Delsarte–Yudin and Cohn–Woo three-point bounds for 16 particles on the sphere S³ with the long-range repulsion −√r

N = 16 classical particles lie on the unit sphere in ℝ⁴, and r is the chord between two. The energy E sums −√r over all 120 pairs, and E₀ is its minimum.

Bounds are rounded outwards (lower ones down, upper ones up). The percentages that pairs and triples leave or close come from the printed bounds.

With t = x·y = 1 − r²/2, a pair has f(t) = −(2 − 2t)^(1/4). The zonal polynomials of S³ are P₁ = t, P₂ = (4t² − 1)/3, P₃ = 2t³ − t, P₄ = (16t⁴ − 12t² + 1)/5, P₅ = (16t⁵ − 16t³ + 3t)/3, … By the addition theorem, each structure factor S_k = 1 + (1/8) Σ_pairs P_k(t) is a sum of squares. For h = Σ c_k P_k,
E = 128 c₀ − 8 h(1) + Σ_pairs (f − h) + 8 Σ_(k≥1) c_k S_k,
so E₀ ≥ 128 c₀ − 8 h(1) if h ≤ f and c₁, c₂, … ≥ 0.

Where should h touch f? The uniform moments are ⟨t^j⟩ = 0, 1/4, 0, 1/8, 0, … If S₁ to S_m vanished, a particle's 15 partners would have Σ t^j = 16⟨t^j⟩ − 1 = −1, 3, −1, 1, −1, … up to j = m. Rule m, the Gauss or Radau quadrature for these sums, puts w partners at each root t of a polynomial. As f's derivatives are nonnegative, its Hermite interpolant there is an h ≤ f. Each has c_k ≥ 0, and proves E₀ ≥ 8 Σ w f. The last column is the rule's own 1 + Σ w P_(m+1)(t), which no real configuration can make negative. All entries are calculated from the unrounded t and w.
m | polynomial | t (w) | f(t) | lower bound | S_(m+1)
1 | 15t + 1 | −1/15 (15) | −1.209 | −145.03 | −3.9
2 | (t + 1)(7t − 1) | −1 (2.75), 1/7 (12.25) | −1.414, −1.144 | −143.250 | −3.4
3 | 11t² + 3t − 2 | −0.584 (6.33), 0.311 (8.67) | −1.334, −1.083 | −142.7054 | −0.58
4 | (t + 1)(6t² + t − 1) | −1 (0.5), −1/2 (6.4), 1/3 (8.1) | −1.414, −1.316, −1.075 | −142.6720 | 1.8
At m = 5, 2t³ + 6t² + t − 1 has a root outside (−1, 1). Rule 4 has S₆ = 3.3, S₇ = −0.74, S₈ = 0.55, S₉ = 0.92, S₁₀ = 1.6. Imposing S_k ≥ 0 up to k = 18 gives −142.6696.

For an explicit h of degree 4, round the nodes to −1, −0.5, −0.5, 0.3, 0.3 (doubled where h is tangent). Calculated unrounded and shown to 6 decimals, f's divided differences are
order 0: −1.414214, −1.316074, −1.316074, −1.087757, −1.087757
order 1: 0.196279, 0.219346, 0.285396, 0.388485
order 2: 0.046133, 0.082563, 0.128861
order 3: 0.028023, 0.057873
order 4: 0.022962
h = −1.414214 + 0.196279(t + 1) + 0.046133(t + 1)(t + 0.5) + 0.028023(t + 1)(t + 0.5)² + 0.022962(t + 1)(t + 0.5)²(t − 0.3)
= −1.189584 + 0.297637t + 0.117104t² + 0.067058t³ + 0.022962t⁴
= −1.157438 + 0.331166 P₁ + 0.100744 P₂ + 0.033529 P₃ + 0.007176 P₄.
Here f − h = (t + 1)(t + 0.5)²(t − 0.3)² f⁽⁵⁾(ξ)/120 ≥ 0, h(1) = −0.68482 and E₀ ≥ −142.674.

Could real particles follow rule 4? Call its shells A, B, C. The polynomials ℓ_a = Σ ℓ_ak P_k that are 1 on shell a and 0 on the others are 0.125 + 0.25 P₁ + 1.125 P₂, 0.2 − 1.6 P₁ − 1.8 P₂, 0.675 + 1.35 P₁ + 0.675 P₂. Sums of their products would be uniform averages, so a pair in shell c, at t, would carry 16 Σ ℓ_ak ℓ_bk P_k(t)/n_k − ℓ_a(1)δ_bc − ℓ_b(1)δ_ac triangles with the other sides a and b, where n_k = 1, 4, 9 counts harmonics. The table uses the unrounded t and ℓ, and takes each triangle on one of its sides.
ab on c | Gram determinant | count
AA on A | −4 | −0.75
AB on A | −2.25 | 1.6
AC on A | −0.444 | −1.35
BB on A | −1 | −3.84
BC on A | −0.028 | 8.64
CC on A | −0.444 | 0.81
BB on B | 0 | 1.92
BC on B | 0.556 | 3.78
CC on B | 0.417 | 3.645
CC on C | 0.741 | 4.17
The count is negative for AA on A, AC on A and BB on A. The count is positive, although a negative determinant forbids the triangle, for AB on A, BC on A and CC on A.

For three distinct particles x, y, z let u = x·y, v = x·z, p = y·z − uv and q = (1 − u²)(1 − v²). The zonal polynomials of the azimuths about x become Q₀ = 1, Q₁ = p, Q₂ = (3p² − q)/2, Q₃ = (5p³ − 3pq)/2, Q₄ = (35p⁴ − 30p²q + 3q²)/8, Q₅ = (63p⁵ − 70p³q + 15pq²)/8, … Averaged over triples, M_k[i, j] = 14⟨u^i v^j Q_k⟩ + ⟨u^(i+j) (1 − u²)^k⟩ is positive semidefinite, by the same addition theorem, and the Gram determinant requires q ≥ p². A semidefinite program adds this up to total degree D, and interval arithmetic verifies its bound.
D | moments | nearest shells t (w) with w > 0.06, uncertified | lower bound | seconds
8 | 40 | −1 (0.2), −0.74 (1.8), −0.43 (5), 0.12 (0.4), 0.35 (7.6) | −142.6653 | 0.2
10 | 66 | …, −0.78 (1.5), −0.47 (4.8), −0.05 (0.9), 0.3 (4.8), 0.4 (2.8) | −142.65954 | 0.5
12 | 101 | …, −0.51 (3.4), −0.27 (1.9), 0.16 (1.1), 0.36 (6.7), 0.52 (0.1) | −142.65853 | 1.0
14 | 146 | …, −0.66 (2.8), −0.42 (3), −0.2 (1), 0.24 (2.3), 0.37 (5.6) | −142.65787 | 7.3
16 | 203 | …, −0.49 (2.6), −0.31 (1.8), 0.08 (0.9), 0.31 (3.6), 0.39 (3.6) | −142.65733 | 20

The best of 1000 numerical descents has, numerically, 4 kinds of site (8 + 6 + 1 + 1). Its pairs lie at t = −1 (×1), −0.785 (×4), −0.634 (×24), −0.617 (×3), −0.438 (×6), −0.328 (×8), −0.190 (×12), 0.191 (×12), 0.328 (×8), 0.347 (×24), 0.405 (×12), 0.438 (×6), where f = −1.414, −1.375, −1.345, −1.341, −1.302, −1.277, −1.242, −1.128, −1.077, −1.069, −1.044, −1.030 (at the unrounded t). Its verified energy gives −142.65733 ≤ E₀ ≤ −142.64954. Random positions average −138.074, so the correlation energy (the amount that the upper bound saves) is 4.576. Pairs alone leave 0.44% of the correlation energy. Triples close 21.4% of that at D = 8, 50.1% at D = 10, 55.2% at D = 12, 58.5% at D = 14 and 61.2% at D = 16, leaving 0.17%.

At D = 10 the gain over pairs (uncertified) falls to 10% without M₁, 33% without M₂ and 23% without M₃. It stays above 95% without any one of q ≥ p², M₀, M₄ and M₅. At D = 16, S₁ to S₈ are 0, 0.00027, 0, 0.048, 2.1, 2.2, 0.33, 0.47 in the relaxed optimum (where 0 means under 10⁻⁴) and 9.5×10⁻⁹, 1.2×10⁻⁵, 0.012, 0.062, 2.2, 1.9, 0.48, 0.68 in the trial. On the trial, the certificate's slack comes from M₃ (34%), penalized triangles (24%), M₀ (15%), M₂ (15%) and smaller terms (12%). No pair's slack can exceed the gap, so interval bounds on it show that a ground state has every r ≥ 0.31.